# Turning a rounded numerical certificate into a proof: the out-of-plane π electrons of the molecule B=C=NC with its N–C4 bond stretched to 1.65 Å

The molecule C₂H₄BN (SMILES B=C=NC, with its heavy atoms numbered from the left), with its N–C4 bond stretched from 1.43 to 1.65 Å. Bond lengths in Å: C2–N 1.24. We keep 2 electrons in 3 atom-centred combinations of RHF/6-31G orbitals, and freeze the other 26. They are 1 = p(B), 2 = p(C2), 3 = p(N).

H = Σ h_pq E_pq + ½ Σ (pq|rs) (E_pq E_rs − δ_qr E_ps), where E_pq = a†_p↑ a_q↑ + a†_p↓ a_q↓. It is defined by these rounded integrals, in millihartree, with h_pq = h_qp and (pq|rs) = (qp|rs) = (rs|pq). Any others are zero.
h11 = −341, h22 = −700, h33 = −818, h12 = −139, h13 = 27, h23 = −173
(11|11) = 497, (11|22) = 309, (11|33) = 187, (22|22) = 643, (22|33) = 362, (33|33) = 742
(12|12) = 5, (23|23) = 6
(11|12) = −4, (11|13) = 1, (11|23) = −6, (22|12) = −10, (22|23) = −11, (33|12) = −6, (33|13) = 1, (33|23) = −18

Proved bounds are rounded outwards, and the gaps between them come from the printed numbers. Means, estimates and other approximate numbers below are rounded one at a time, so a list of them can miss its exact total in the last digit, and one that shows as zero may just be small.

Let E be the lowest energy of 2 electrons with total spin 0. A numerical solver can find a sum of squares that nearly equals H − L, but its output is inexact, so it proves nothing as it stands. The aim is to repair it while giving up as little of L as possible. We keep very few digits here, so that the cost of each step shows.

## A trial state

H is small enough to diagonalize numerically, so we use the ground state and its energy to choose a short trial state, allowing up to nine configurations and 30 determinants in all. For an upper bound, mix these configurations, where |0↑↓⟩ means a†_2↑ a†_3↓ acting on the vacuum, and so on:
φ1 = |0↑↓⟩ − |0↓↑⟩
φ2 = |002⟩
φ3 = |020⟩
φ4 = |↑0↓⟩ − |↓0↑⟩
φ5 = |↑↓0⟩ − |↓↑0⟩
The determinant |0↑↓⟩ has the energy −700 − 818 + 362 = −1156. By the Slater–Condon rules, the lower triangle of ⟨φi|H + 1156|φj⟩ is
φ1: 12
φ2: −382, 262
φ3: −368, 6, 399
φ4: −290, 56, 0, 368
φ5: 54, 0, −298, −358, 858
Take ψ = 50 φ1 + 33 φ2 + 31 φ3 + 17 φ4 + 9 φ5. Then ⟨ψ|H + 1156|ψ⟩ = −2171917 and ⟨ψ|ψ⟩ = 7790, so E ≤ −1156 − 2171917/7790 ≤ −1434.8.

## The solver's answer

Let e_pqrs = E_pq E_rs − δ_qr E_ps, n_p = E_pp and T_pq = E_pq + E_qp, with numbers in place of subscripts, as in e1123, let N count the electrons, and let S² be the square of their total spin. P_pp = a_p↓ a_p↑ and P_pq = a_q↓ a_p↑ + a_p↓ a_q↑ remove singlet pairs. R_pq = (√2 a_q↑ a_p↑, a_q↓ a_p↑ + a_q↑ a_p↓, √2 a_q↓ a_p↓) removes a triplet pair. Products of vectors are summed over their components. We give the solver a small penalty, refined over three runs, that favours using fewer operators. Here we let the solver use only the P and R and their adjoints. The solver says that H − L ≈ Σ G_XY X†Y + Z, with L = −1435.1, where
Z = (N − 2)(−407 − 27 n1 + 122 n2 + 110 n3 + 66 T12 − 106 T13 − 93 T23) + 83 S²
vanishes on the states in question. G should be positive semidefinite, which would make the first part a sum of squares. It has these blocks, shown by their lower triangles.

Block 1:
P11: 672
P22: −15, 387
P33: −28, −189, 371
P12: −76, −121, −64, 157
P13: 103, −29, 67, 34, 109
P23: −15, −24, −76, 19, −58, 49

Block 2:
R12: 84
R13: 43, 31
R23: −53, −36, 42

Block 3:
P11†: 3
P22†: 20, 138
P33†: 28, 195, 277
P12†: 6, 45, 64, 15
P13†: 4, 29, 41, 9, 6
P23†: 15, 106, 150, 35, 22, 82

## What is wrong with it

First, the identity isn't exact. To find the error ε = H − L − Z − Σ G X†Y, put everything in normal order, using
P_pr†P_qs = e_pqrs + e_psrq, halved for each P with two equal indices
R_pr†R_qs = e_pqrs − e_psrq
The adjoints of P and R give the same two-electron terms, along with one-electron terms and constants from their commutators. An operator and its adjoint have the same mean in a real state, so we count them together. For example, here are a few coefficients in H, less those in Z and in each block that has them:
e1122: 309 − 53.5 − 157 − 84 − 15 = −0.5
e1123: −12 + 186 − 68 − 86 − 18 = 2
e1133: 187 − 41.5 − 109 − 31 − 6 = −0.5
e2222: 321.5 − 59.75 − 193.5 − 69 = −0.75
e2233: 362 − 190.5 − 49 − 42 − 82 = −1.5
Altogether,
ε = −2.9 + 0.75 E11 + 2 E13 + 1.75 E22 − 2 E23 + 1.75 E33 + 0.25 e1111 − 0.5 e1122 + 2 e1123 − 0.5 e1133 − 2 e1223 − 2 e1322 − e1331 − 2 e1333 − 0.75 e2222 − 1.5 e2233 + 2 e2333 − 0.75 e3333

Second, an optimal G has eigenvalues at zero, and rounding pushes some of them below it. The blocks' lowest eigenvalues, rounded down and checked exactly, are −0.34, −0.1 and −0.65.

## The crudest repair

The mean of each E is at most 2 in size, and that of each e at most 4. Adding up the sizes of the coefficients gives ε ≥ −2.9 − 2·8.25 − 4·15.25 = −80.4. A block whose lowest eigenvalue is −η is at least −η Σ X†X, and each X†X is at most its largest eigenvalue:
block 1: Σ X†X ≤ 1 + 1 + 1 + 2 + 2 + 2 = 9
block 2: Σ X†X ≤ 6 + 6 + 6 = 18
block 3: Σ X†X ≤ 1 + 1 + 1 + 2 + 2 + 2 = 9
So E ≥ −1435.1 − 80.4 − 9·0.34 − 18·0.1 − 9·0.65 = −1526.21.

## Using the number of pairs

That allows every term of ε to be as bad as the limits of 2 and 4 permit, all at once, although its mean in ψ is only about −2.0. A better way is to treat ε like a Hamiltonian. For a fixed number of particles it is a constant plus a sum over pairs, with its one-particle part shared among each particle's partners. So it is at least that constant, plus the number of singlet pairs times the lowest singlet eigenvalue of that two-particle matrix, and the same for triplets. Here the electrons form 1 singlet and 0 triplet pairs, and the 4 holes 3 and 3. With the eigenvalues rounded down,
by electrons, ε ≥ −2.9
by holes, ε ≥ −4.9 − 3·1.63 + 3·0.27 = −8.98

The same method applies to the sum of the terms −η Σ X†X, whose mean in ψ is about −3.7. By electrons, it is at least −5.85 + 1.92 = −3.93. By holes, it is at least −4.86 − 3·0.9 + 3·0.88 = −4.92. So E ≥ −1435.1 − 2.9 − 3.93 = −1441.93.

## Letting the pair blocks absorb the errors

An error only matters in the directions where G is nearly zero. Elsewhere G can absorb it for nothing. The blocks of P and R are themselves a two-particle matrix for electrons, and those of their adjoints are one for holes. So add ε, and the terms −η Σ X†X of all the other blocks, to one of these before taking its lowest eigenvalues.
With blocks 1 and 2, by electrons, the sum is at least −8.75 + 3.44 = −5.31.
With block 3, by holes, the sum is at least −9.76 − 3·0.39 + 3·1.15 = −7.48.
So E ≥ −1435.1 − 5.31 = −1440.41.
We try the remaining repairs only by electrons.

## Raising only the cheap diagonal entries

Adding η to every diagonal entry of a block costs η times the mean of Σ X†X. It may be cheaper to raise only the entries that its negative directions need, and among those to prefer an X†X with a small mean in ψ.
In block 3 the means are about 0.91, 0.21, 0.14, 1.04, 1.06 and 1.38. Adding 0.8 for P11†, 0.2 for P22†, 0.6 for P12† and 0.9 for P13† makes it positive.
With these in place of the terms in η, the sum by electrons is at least −6.9 + 2.25 = −4.65. So E ≥ −1435.1 − 4.65 = −1439.75.

## Writing out the squares instead

Another way to make a block positive is to write it as explicit squares. Complete the square on its largest diagonal entry, round the coefficients, and repeat until only rounding errors are left. Squares are positive however they are rounded, and what is left of the block joins ε.
block 3: 277|P33† + 0.1 P11† + 0.7 P22† + 0.23 P12† + 0.15 P13† + 0.54 P23†|² + 2.27|P22† + 0.27 P11† + 0.18 P12† − 0.04 P13† + 0.57 P23†|²
With no terms in η, the sum by electrons is then at least −1.782889 + 1.04 = −0.742889. So E ≥ −1435.1 − 0.742889 = −1435.842889.

## What each repair costs

| repair | loss from L, in millihartree |
| --- | --- |
| adding up the sizes | 91.1 |
| counting pairs | 6.83 |
| absorbing the errors | 5.31 |
| raising only the cheap entries | 4.65 |
| writing out the squares | 0.743 |

## Result

So, rounding outwards, −1435.9 ≤ E ≤ −1434.8 is proved for this Hamiltonian. The window is 1.1 millihartree wide. Diagonalizing in floating point gives E ≈ −1435.0, which isn't part of the proof.

# The same method for the π electrons of N-methylacetamide

N-methylacetamide (C₃H₇NO, SMILES CNC(C)=O, with its heavy atoms numbered from the left). Bond lengths in Å: C3–O 1.21. We keep 4 electrons in 3 localized RHF/6-31G orbitals, and freeze the other 36. Filled in the mean field: 1 = π(C3–O), 2 = p(N). Empty: 3 = π*(C3–O).

H = Σ h_pq E_pq + ½ Σ (pq|rs) (E_pq E_rs − δ_qr E_ps), where E_pq = a†_p↑ a_q↑ + a†_p↓ a_q↓. It is defined by these rounded integrals, in units of 10 millihartree, with h_pq = h_qp and (pq|rs) = (qp|rs) = (rs|pq). Any others are zero.
h11 = −162, h22 = −159, h33 = −124, h12 = −7, h13 = 1
(11|11) = 60, (11|22) = 27, (11|33) = 49, (22|22) = 60, (22|33) = 37, (33|33) = 53
(12|12) = 1, (13|13) = 13, (23|23) = 6
(11|12) = −1, (11|13) = −11, (11|23) = 7, (22|13) = 5, (22|23) = −10, (33|12) = 2, (33|13) = 2, (33|23) = 5
(12|13) = 3, (12|23) = 1

Let E be the lowest energy of 4 electrons with total spin 0.

## A trial state

H is small enough to diagonalize numerically, so we use the ground state and its energy to choose a short trial state, allowing up to nine configurations and 30 determinants in all. For an upper bound, mix these configurations, where |↑2↓⟩ means a†_1↑ a†_2↑ a†_2↓ a†_3↓ acting on the vacuum, and so on:
φ1 = |220⟩
φ2 = |022⟩
φ3 = |202⟩
φ4 = |↑2↓⟩ − |↓2↑⟩
φ5 = |2↑↓⟩ − |2↓↑⟩
The determinant |220⟩ has the energy −2·162 − 2·159 + 60 + 60 + 4·27 − 2·1 = −416. By the Slater–Condon rules, the lower triangle of ⟨φi|H + 416|φj⟩ is
φ1: 0
φ2: 13, 99
φ3: 6, 1, 127
φ4: −2, 24, −2, 110
φ5: 2, −6, 32, 12, 100
Take ψ = 50 φ1 − 7 φ2 − 2 φ3 + 2 φ4 − φ5. Then ⟨ψ|H + 416|ψ⟩ = −5633 and ⟨ψ|ψ⟩ = 2563, so E ≤ −416 − 5633/2563 ≤ −418.19.

## The solver's answer

S_pq = ½ a_p† σ a_q, with σ the Pauli matrices, is a spin vector. The solver says that H − L ≈ Σ G_XY X†Y + Z, with L = −418.22, where
Z = (N − 4)(−83.3 + 35.9 n1 + 3.2 n2 + 30.8 n3 + 3.2 T12 − 3.2 T13 + 5.4 T23) + 4.8 S²
vanishes on the states in question. G should be positive semidefinite, which would make the first part a sum of squares. It has these blocks, shown by their lower triangles.

Block 1:
P11†: 2.8
P22†: 13, 60.6
P33†: 1, 4.8, 0.4
P12†: −0.6, −2.9, −0.2, 0.2
P13†: −0.3, −1.6, −0.1, 0.1, 0.1
P23†: −2.8, −15.6, −1.4, 1.2, 0.6, 10.4

Block 2:
n1: 0.1
E12: −0.2, 0.7
E13: −1.3, 0.6, 23.9
E21: 0.5, −2.6, 0.1, 9.5
n2: 0, 0.2, 0.2, −0.6, 0
E23: −0.3, 1.1, 1.6, −3.9, 0.3, 3
E31: −0.2, 0.1, 3.3, −0.1, 0, 0.3, 0.5
E32: 0, 0.1, −0.1, −0.3, 0, 0.2, 0, 0
n3: −0.1, 0, 1, 0, 0, 0, 0.1, 0, 0

Block 3:
S11: 5.1
S12: 0.9, 1.1
S13: 9, −2.2, 31.5
S21: 4.4, 4.6, −7.6, 18.8
S22: −0.3, 0, −0.7, −0.2, 0
S23: −4.4, −3.2, 2.1, −13.5, 0.2, 10.1
S31: −1.1, 0.2, −3.5, 0.7, 0.1, −0.1, 0.4
S32: 0.3, 0.2, 0, 0.8, 0, −0.6, 0, 0
S33: −1.4, 0.7, −6.3, 2.6, 0.1, −1.3, 0.7, 0.1, 1.3

## What is wrong with it

First, the identity isn't exact. To find the error ε = H − L − Z − Σ G X†Y, put everything in normal order, using
P_pr†P_qs = e_pqrs + e_psrq, halved for each P with two equal indices
E_qp†E_rs = e_pqrs + δ_qr E_ps
S_qp†S_rs = ¾ δ_qr E_ps − ¼ e_pqrs − ½ e_psrq
For example, here are a few coefficients in H, less those in Z and in each block that has them:
e1113: −22 + 6.4 + 0.6 + 3 + 11.85 = −0.15
e1133: 49 − 64.3 − 0.1 + 0.2 + 15.25 = 0.05
e1331: 13 + 4.8 − 0.1 − 24.4 + 6.575 = −0.125
e2323: 6 − 4.8 − 0.4 − 0.9 = −0.1
e2332: 6 + 4.8 − 10.4 − 3 + 2.625 = 0.025
Altogether,
ε = −0.18 + 0.175 E11 − 0.05 E12 + 0.3 E13 − 0.025 E22 − 0.35 E23 − 0.075 E33 + 0.025 e1111 + 0.15 e1112 − 0.15 e1113 − 0.1 e1122 + 0.05 e1123 + 0.05 e1133 + 0.1 e1212 + 0.1 e1213 + 0.075 e1221 − 0.1 e1222 − 0.05 e1223 − 0.05 e1231 + 0.15 e1233 + 0.15 e1313 − 0.15 e1323 − 0.125 e1331 − 0.05 e1332 + 0.1 e2222 + 0.1 e2223 + 0.1 e2233 − 0.1 e2323 + 0.025 e2332 + 0.2 e2333 + 0.075 e3333

Second, an optimal G has eigenvalues at zero, and rounding pushes some of them below it. The blocks' lowest eigenvalues, rounded down and checked exactly, are −0.05, −0.122 and −0.126.

## The crudest repair

Adding up the sizes of the coefficients gives ε ≥ −0.18 − 2·0.975 − 4·2.325 = −11.43. A block whose lowest eigenvalue is −η is at least −η Σ X†X, and each X†X is at most its largest eigenvalue:
block 1: Σ X†X ≤ 1 + 1 + 1 + 2 + 2 + 2 = 9
block 2: Σ X†X ≤ 4 + 2 + 2 + 2 + 4 + 2 + 2 + 2 + 4 = 24
block 3: Σ X†X ≤ 0.75 + 1.5 + 1.5 + 1.5 + 0.75 + 1.5 + 1.5 + 1.5 + 0.75 = 11.25
So E ≥ −418.22 − 11.43 − 9·0.05 − 24·0.122 − 11.25·0.126 = −434.4455.

## Using the number of pairs

That allows every term of ε to be as bad as the limits of 2 and 4 permit, all at once, although its mean in ψ is only about −0.19. A better way is to treat ε like a Hamiltonian. Here the electrons form 3 singlet and 3 triplet pairs, and the 2 holes 1 and 0. With the eigenvalues rounded down,
by electrons, ε ≥ −0.18 − 3·0.212 − 3·0.156 = −1.284
by holes, ε ≥ 0.62 − 0.959 = −0.339

The same method applies to the sum of the terms −η Σ X†X, whose mean in ψ is about −1.89. By electrons, it is at least −0.45 − 3·0.488 − 3·0.026 = −1.992. By holes, it is at least −1.464 − 0.478 = −1.942. So E ≥ −418.22 − 0.339 − 1.942 = −420.501.

## Letting the pair blocks absorb the errors

The blocks of P and R are themselves a two-particle matrix for electrons, and those of their adjoints are one for holes. So add ε, and the terms −η Σ X†X of all the other blocks, to one of these before taking its lowest eigenvalues.
With block 1, by holes, the sum is at least −0.844 − 1.208 = −2.052.
So E ≥ −418.22 − 2.052 = −420.272.

## Raising only the cheap diagonal entries

In block 2 the means are about 3.91, 0.04, 0.04, 0.00, 3.99, 0.00, 1.96, 1.96 and 0.09. Adding 0.07 for n1, 0.4 for E12, 0.11 for n2, 0.07 for E32 and 0.25 for n3 makes it positive.
In block 3 the means are about 0.00, 0.03, 0.03, 0.00, 0.00, 0.00, 1.46, 1.47 and 0.00. Adding 0.15 for S11, 0.1 for S12, 0.32 for S21, 0.22 for S22, 0.02 for S31, 0.06 for S32 and 0.25 for S33 makes it positive.
With these in place of the terms in η, the sum by holes is at least −1.1 − 1.112 = −2.212. So E ≥ −418.22 − 2.212 = −420.432.

## Writing out the squares instead

block 2: 23.9|E13 − 0.05 n1 + 0.03 E12 + 0.01 n2 + 0.07 E23 + 0.14 E31 + 0.04 n3|² + 9.5|E21 + 0.05 n1 − 0.27 E12 − 0.06 n2 − 0.41 E23 − 0.01 E31 − 0.03 E32|² + 1.29|E23 − 0.02 n1 + 0.04 n2 + 0.02 E31 + 0.06 E32 − 0.05 n3|²
block 3: 31.5|S13 + 0.29 S11 − 0.07 S12 − 0.24 S21 − 0.02 S22 + 0.07 S23 − 0.11 S31 − 0.2 S33|² + 17|S21 + 0.39 S11 + 0.24 S12 − 0.02 S22 − 0.76 S23 − 0.01 S31 + 0.05 S32 + 0.06 S33|²
With no terms in η, the sum by holes is then at least 0.211556 − 0.964 = −0.752444. So E ≥ −418.22 − 0.752444 = −418.972444.

## What each repair costs

| repair | loss from L, in millihartree |
| --- | --- |
| adding up the sizes | 162 |
| counting pairs | 22.8 |
| absorbing the errors | 20.5 |
| raising only the cheap entries | 22.1 |
| writing out the squares | 7.52 |

## Result

So, rounding outwards, −418.98 ≤ E ≤ −418.19 is proved for this Hamiltonian. The window is 0.79 wide (about 7.9 millihartree). Diagonalizing in floating point gives E ≈ −418.22, which isn't part of the proof.

# The same method for the π electrons of N-methylacetamide with its N–C3 bond stretched to 1.95 Å

N-methylacetamide (C₃H₇NO, SMILES CNC(C)=O, with its heavy atoms numbered from the left), with its N–C3 bond stretched from 1.35 to 1.95 Å. Bond lengths in Å: C3–O 1.21. We keep 4 electrons in 3 localized RHF/6-31G orbitals, and freeze the other 36. Filled in the mean field: 1 = π(C3–O), 2 = p(N). Empty: 3 = π*(C3–O).

H = Σ h_pq E_pq + ½ Σ (pq|rs) (E_pq E_rs − δ_qr E_ps), where E_pq = a†_p↑ a_q↑ + a†_p↓ a_q↓. It is defined by these rounded integrals, in units of 10 millihartree, with h_pq = h_qp and (pq|rs) = (qp|rs) = (rs|pq). Any others are zero.
h11 = −155, h22 = −141, h33 = −116, h12 = −1, h13 = 4, h23 = 1
(11|11) = 59, (11|22) = 21, (11|33) = 51, (22|22) = 62, (22|33) = 25, (33|33) = 55
(13|13) = 15, (23|23) = 2
(11|12) = −1, (11|13) = −11, (11|23) = 4, (22|13) = 3, (22|23) = −7, (33|13) = 2, (33|23) = 4
(12|13) = 2

Let E be the lowest energy of 4 electrons with total spin 0.

## A trial state

H is small enough to diagonalize numerically, so we use the ground state and its energy to choose a short trial state, allowing up to nine configurations and 30 determinants in all. For an upper bound, mix these configurations, where |↑2↓⟩ means a†_1↑ a†_2↑ a†_2↓ a†_3↓ acting on the vacuum, and so on:
φ1 = |220⟩
φ2 = |022⟩
φ3 = |↑2↓⟩ − |↓2↑⟩
The determinant |220⟩ has the energy −2·155 − 2·141 + 59 + 62 + 4·21 = −387. By the Slater–Condon rules, the lower triangle of ⟨φi|H + 387|φj⟩ is
φ1: 0
φ2: 15, 86
φ3: −2, 24, 104
Take ψ = 50 φ1 − 9 φ2 + 3 φ3. Then ⟨ψ|H + 387|ψ⟩ = −7494 and ⟨ψ|ψ⟩ = 2599, so E ≤ −387 − 7494/2599 ≤ −389.88.

## The solver's answer

The solver says that H − L ≈ Σ G_XY X†Y + Z, with L = −389.92, where
Z = (N − 4)(−78.6 + 35.9 n1 − 3 n2 + 30.4 n3 + 0.6 T12 − 1.2 T13 + 3.1 T23) + 3 S²
vanishes on the states in question. G should be positive semidefinite, which would make the first part a sum of squares. It has these blocks, shown by their lower triangles.

Block 1:
P11†: 0.1
P22†: 3, 72.5
P33†: 0.1, 1.7, 0
P12†: 0, −1.1, 0, 0
P13†: 0, −0.2, 0, 0, 0
P23†: −0.4, −9.8, −0.2, 0.1, 0, 1.3

Block 2:
n1: 0.2
E12: 0, 0
E13: −2.1, 0, 23
E21: −0.5, −0.4, 5.4, 7.7
n2: −0.1, 0, 0.7, 0.1, 0
E23: 0, 0.1, 1.1, −1.9, −0.1, 4.8
E31: −0.4, 0, 4.2, 0.9, 0.1, 0.2, 0.8
E32: 0, 0, −0.1, −0.1, 0, 0.1, 0, 0
n3: 0, 0, 0.5, 0, 0, 0.2, 0.1, 0, 0

Block 3:
S11: 5.9
S12: 0, 0.1
S13: 11.5, 0.1, 28.2
S21: 1.5, 1.4, 4, 20.9
S22: −0.5, 0, −0.7, −0.4, 0
S23: −1.6, −0.4, 0.3, −6, 0.3, 4.5
S31: −1.7, 0, −4.3, −1, 0.1, 0, 0.7
S32: 0.1, 0, 0.1, 0.2, 0, −0.1, 0, 0
S33: −1.3, 0.1, −4, 2, 0, −1.3, 0.6, 0, 1

## What is wrong with it

First, the identity isn't exact.
For example, here are a few coefficients in H, less those in Z and in each block that has them:
e1322: 6 + 2.4 − 0.2 − 1.6 − 6.3 = 0.3
e1333: 4 + 2.4 − 1.2 − 5.1 = 0.1
e2223: −14 − 6.2 + 19.6 + 0.2 + 0.45 = 0.05
e2332: 2 + 3 − 1.3 − 4.8 + 1.125 = 0.025
e2333: 8 − 6.2 + 0.4 − 0.4 − 1.95 = −0.15
Altogether,
ε = 0.32 − 0.175 E11 − 0.2 E12 − 0.35 E13 + 0.075 E22 + 0.2 E23 − 0.225 E33 + 0.025 e1111 + 0.05 e1112 + 0.1 e1113 + 0.05 e1122 + 0.15 e1123 − 0.1 e1212 + 0.05 e1221 + 0.2 e1222 + 0.25 e1231 + 0.1 e1232 + 0.15 e1233 + 0.05 e1313 + 0.3 e1322 − 0.05 e1323 + 0.125 e1331 + 0.05 e1332 + 0.1 e1333 + 0.05 e2223 + 0.05 e2233 − 0.05 e2323 + 0.025 e2332 − 0.15 e2333 + 0.1 e3333

Second, an optimal G has eigenvalues at zero, and rounding pushes some of them below it. The blocks' lowest eigenvalues, rounded down and checked exactly, are −0.104, −0.067 and −0.089.

## The crudest repair

Adding up the sizes of the coefficients gives ε ≥ 0.32 − 2·1.225 − 4·2.325 = −11.43. A block whose lowest eigenvalue is −η is at least −η Σ X†X, and each X†X is at most its largest eigenvalue:
block 1: Σ X†X ≤ 1 + 1 + 1 + 2 + 2 + 2 = 9
block 2: Σ X†X ≤ 4 + 2 + 2 + 2 + 4 + 2 + 2 + 2 + 4 = 24
block 3: Σ X†X ≤ 0.75 + 1.5 + 1.5 + 1.5 + 0.75 + 1.5 + 1.5 + 1.5 + 0.75 = 11.25
So E ≥ −389.92 − 11.43 − 9·0.104 − 24·0.067 − 11.25·0.089 = −404.89525.

## Using the number of pairs

That allows every term of ε to be as bad as the limits of 2 and 4 permit, all at once, although its mean in ψ is only about 0.29. A better way is to treat ε like a Hamiltonian. Here the electrons form 3 singlet and 3 triplet pairs, and the 2 holes 1 and 0. With the eigenvalues rounded down,
by electrons, ε ≥ 0.32 − 3·0.209 − 3·0.261 = −1.09
by holes, ε ≥ −0.08 − 0.458 = −0.538

The same method applies to the sum of the terms −η Σ X†X, whose mean in ψ is about −1.18. By electrons, it is at least −0.936 − 3·0.268 + 3·0.119 = −1.383. By holes, it is at least −0.804 − 0.475 = −1.279. So E ≥ −389.92 − 0.538 − 1.279 = −391.737.

## Letting the pair blocks absorb the errors

The blocks of P and R are themselves a two-particle matrix for electrons, and those of their adjoints are one for holes. So add ε, and the terms −η Σ X†X of all the other blocks, to one of these before taking its lowest eigenvalues.
With block 1, by holes, the sum is at least −0.884 − 0.57 = −1.454.
So E ≥ −389.92 − 1.454 = −391.374.

## Raising only the cheap diagonal entries

In block 2 the means are about 3.85, 0.07, 0.08, 0.00, 4.00, 0.00, 1.94, 1.93 and 0.13. Adding 0.05 for n1, 0.05 for E12, 0.09 for n2, 0.06 for E31, 0.02 for E32 and 0.16 for n3 makes it positive.
In block 3 the means are about 0.01, 0.05, 0.05, 0.00, 0.00, 0.00, 1.44, 1.45 and 0.01. Adding 0.1 for S11, 0.2 for S12, 0.18 for S22, 0.01 for S31, 0.05 for S32 and 0.2 for S33 makes it positive.
With these in place of the terms in η, the sum by holes is at least −1.28 − 0.049 = −1.329. So E ≥ −389.92 − 1.329 = −391.249.

## Writing out the squares instead

block 2: 23|E13 − 0.09 n1 + 0.23 E21 + 0.03 n2 + 0.05 E23 + 0.18 E31 + 0.02 n3|² + 6.48|E21 − 0.06 E12 − 0.01 n2 − 0.33 E23 − 0.01 E31 − 0.02 E32 − 0.02 n3|² + 4.04|E23 + 0.03 n1 − 0.01 E12 − 0.04 n2 − 0.01 E31 + 0.01 E32 + 0.03 n3|²
block 3: 28.2|S13 + 0.41 S11 + 0.14 S21 − 0.02 S22 + 0.01 S23 − 0.15 S31 − 0.14 S33|² + 20.3|S21 − 0.01 S11 + 0.07 S12 − 0.02 S22 − 0.3 S23 − 0.02 S31 + 0.01 S32 + 0.13 S33|² + 2.67|S23 − 0.67 S11 + 0.01 S12 + 0.07 S22 − 0.03 S31 − 0.01 S32 − 0.18 S33|²
With no terms in η, the sum by holes is then at least −0.256992 − 0.086 = −0.342992. So E ≥ −389.92 − 0.342992 = −390.262992.

## What each repair costs

| repair | loss from L, in millihartree |
| --- | --- |
| adding up the sizes | 150 |
| counting pairs | 18.2 |
| absorbing the errors | 14.5 |
| raising only the cheap entries | 13.3 |
| writing out the squares | 3.43 |

## Result

So, rounding outwards, −390.27 ≤ E ≤ −389.88 is proved for this Hamiltonian. The window is 0.39 wide (about 3.9 millihartree). Diagonalizing in floating point gives E ≈ −389.92, which isn't part of the proof.

# The same method for the out-of-plane π electrons of N-methylacetamide with its N–C3 bond stretched to 3.50 Å

N-methylacetamide (C₃H₇NO, SMILES CNC(C)=O, with its heavy atoms numbered from the left), with its N–C3 bond stretched from 1.35 to 3.50 Å. Bond lengths in Å: C3–O 1.21. We keep 4 electrons in 3 localized RHF/6-31G orbitals, and freeze the other 36. Filled in the mean field: 1 = π(C3–O), 2 = p(N). Empty: 3 = π*(C3–O).

H = Σ h_pq E_pq + ½ Σ (pq|rs) (E_pq E_rs − δ_qr E_ps), where E_pq = a†_p↑ a_q↑ + a†_p↓ a_q↓. It is defined by these rounded integrals, in units of 10 millihartree, with h_pq = h_qp and (pq|rs) = (qp|rs) = (rs|pq). Any others are zero.
h11 = −149, h22 = −121, h33 = −102, h13 = 9
(11|11) = 61, (11|22) = 13, (11|33) = 51, (22|22) = 64, (22|33) = 14, (33|33) = 56
(13|13) = 15
(11|13) = −12, (22|13) = 1, (22|23) = −1, (33|13) = 2

Let E be the lowest energy of 4 electrons with total spin 0.

## A trial state

H is small enough to diagonalize numerically, so we use the ground state and its energy to choose a short trial state, allowing up to nine configurations and 30 determinants in all. For an upper bound, mix these configurations, where |↑2↓⟩ means a†_1↑ a†_2↑ a†_2↓ a†_3↓ acting on the vacuum, and so on:
φ1 = |220⟩
φ2 = |022⟩
φ3 = |↑2↓⟩ − |↓2↑⟩
φ4 = |2↑↓⟩ − |2↓↑⟩
The determinant |220⟩ has the energy −2·149 − 2·121 + 61 + 64 + 4·13 = −363. By the Slater–Condon rules, the lower triangle of ⟨φi|H + 363|φj⟩ is
φ1: 0
φ2: 15, 93
φ3: −2, 26, 108
φ4: −2, 0, 0, 60
Take ψ = 100 φ1 − 17 φ2 + 6 φ3 + 3 φ4. Then ⟨ψ|H + 363|ψ⟩ = −28599 and ⟨ψ|ψ⟩ = 10379, so E ≤ −363 − 28599/10379 ≤ −365.75.

## The solver's answer

The solver says that H − L ≈ Σ G_XY X†Y + Z, with L = −365.76, where
Z = (N − 4)(−60.2 + 8.7 n1 + 19.7 n2 + 9.8 n3 + 0.4 T13) + 0.2 S²
vanishes on the states in question. G should be positive semidefinite, which would make the first part a sum of squares. It has these blocks, shown by their lower triangles.

Block 1:
P11: 0.5
P22: 0, 0
P33: 3.3, 0.1, 20.7
P13: 0.3, 0, 2, 0.2
P23: −0.1, 0, −0.5, −0.1, 0

Block 2:
P11†: 27.7
P22†: 0, 9.3
P33†: 3.6, 0, 0.5
P12†: −0.1, 0.1, 0, 0.2
P13†: −10.5, 0, −1.4, 0.1, 4
P23†: 0.2, −0.5, 0, 0, −0.1, 0

Block 3:
R12†: 0
R13†: −0.6, 13.2
R23†: 0, 0.1, 0

Block 4:
n1: 7.8
E12: 0.1, 0
E13: −1.9, −0.7, 23.5
E21: 0, 0, 0.1, 0
n2: −7.8, −0.1, 0.5, 0, 7.8
E23: 1, 0, 0.2, 0, −1, 0.1
E31: −0.3, −0.1, 4, 0, 0.1, 0, 0.7
E32: −0.5, 0, 0, 0, 0.5, −0.1, 0, 0
n3: 7.6, 0.1, 0.8, 0, −7.7, 1, 0.1, −0.5, 7.8

## What is wrong with it

First, the identity isn't exact.
For example, here are a few coefficients in H, less those in Z and in each block that has them:
e1111: 30.5 − 8.55 − 0.25 − 13.85 − 7.8 = 0.05
e1313: 15 − 3.3 − 3.6 − 8 = 0.1
e1332: 0.2 + 0.2 + 0.2 − 0.4 = 0.2
e1333: 4 − 0.8 − 4 + 2.8 − 1.8 = 0.2
e3333: 28 − 9.65 − 10.35 − 0.25 − 7.8 = −0.05
Altogether,
ε = −0.14 + 0.15 E11 + 0.2 E12 + 0.2 E13 − 0.15 E22 + 0.15 E33 + 0.05 e1111 + 0.1 e1122 − 0.2 e1213 + 0.1 e1313 + 0.2 e1332 + 0.2 e1333 + 0.1 e2323 + 0.1 e2332 − 0.05 e3333

Second, an optimal G has eigenvalues at zero, and rounding pushes some of them below it. The blocks' lowest eigenvalues, rounded down and checked exactly, are −0.073, −0.061, −0.028 and −0.101.

## The crudest repair

Adding up the sizes of the coefficients gives ε ≥ −0.14 − 2·0.85 − 4·1.1 = −6.24. A block whose lowest eigenvalue is −η is at least −η Σ X†X, and each X†X is at most its largest eigenvalue:
block 1: Σ X†X ≤ 1 + 1 + 1 + 2 + 2 = 7
block 2: Σ X†X ≤ 1 + 1 + 1 + 2 + 2 + 2 = 9
block 3: Σ X†X ≤ 6 + 6 + 6 = 18
block 4: Σ X†X ≤ 4 + 2 + 2 + 2 + 4 + 2 + 2 + 2 + 4 = 24
So E ≥ −365.76 − 6.24 − 7·0.073 − 9·0.061 − 18·0.028 − 24·0.101 = −375.988.

## Using the number of pairs

That allows every term of ε to be as bad as the limits of 2 and 4 permit, all at once, although its mean in ψ is only about 0.32. A better way is to treat ε like a Hamiltonian. Here the electrons form 3 singlet and 3 triplet pairs, and the 2 holes 1 and 0. With the eigenvalues rounded down,
by electrons, ε ≥ −0.14 − 3·0.222 − 3·0.125 = −1.181
by holes, ε ≥ 0.36 − 0.954 = −0.594

The same method applies to the sum of the terms −η Σ X†X, whose mean in ψ is about −1.42. By electrons, it is at least −1.053 − 3·0.438 + 3·0.178 = −1.833. By holes, it is at least −1.723 + 0.097 = −1.626. So E ≥ −365.76 − 0.594 − 1.626 = −367.98.

## Letting the pair blocks absorb the errors

The blocks of P and R are themselves a two-particle matrix for electrons, and those of their adjoints are one for holes. So add ε, and the terms −η Σ X†X of all the other blocks, to one of these before taking its lowest eigenvalues.
With block 1, by electrons, the sum is at least −1.193 − 3·0.376 + 3·0.053 = −2.162.
With blocks 2 and 3, by holes, the sum is at least −1.363 − 0.5 = −1.863.
So E ≥ −365.76 − 1.863 = −367.623.
We try the remaining repairs only by holes.

## Raising only the cheap diagonal entries

In block 1 the means are about 0.97, 1.00, 0.03, 0.02 and 0.07. Adding 0.06 for P11, 0.02 for P22, 0.13 for P13 and 0.1 for P23 makes it positive.
In block 4 the means are about 3.87, 0.06, 0.07, 0.00, 3.99, 0.00, 1.94, 1.94 and 0.12. Adding 0.13 for n1, 0.29 for E12, 0.1 for E21, 0.36 for E23, 0.06 for E31 and 0.05 for E32 makes it positive.
With these in place of the terms in η, the sum by holes is at least −0.7 − 0.772 = −1.472. So E ≥ −365.76 − 1.472 = −367.232.

## Writing out the squares instead

block 1: 20.7|P33 + 0.16 P11 + 0.1 P13 − 0.02 P23|²
block 4: 23.5|E13 − 0.08 n1 − 0.03 E12 + 0.02 n2 + 0.01 E23 + 0.17 E31 + 0.03 n3|² + 7.79|n2 − n1 − 0.01 E12 − 0.13 E23 + 0.06 E32 − 0.99 n3|²
With no terms in η, the sum by holes is then at least 0.075004 − 0.489 = −0.413996. So E ≥ −365.76 − 0.413996 = −366.173996.

## What each repair costs

| repair | loss from L, in millihartree |
| --- | --- |
| adding up the sizes | 102 |
| counting pairs | 22.2 |
| absorbing the errors | 18.6 |
| raising only the cheap entries | 14.7 |
| writing out the squares | 4.14 |

## Result

So, rounding outwards, −366.18 ≤ E ≤ −365.75 is proved for this Hamiltonian. The window is 0.43 wide (about 4.3 millihartree). Diagonalizing in floating point gives E ≈ −365.76, which isn't part of the proof.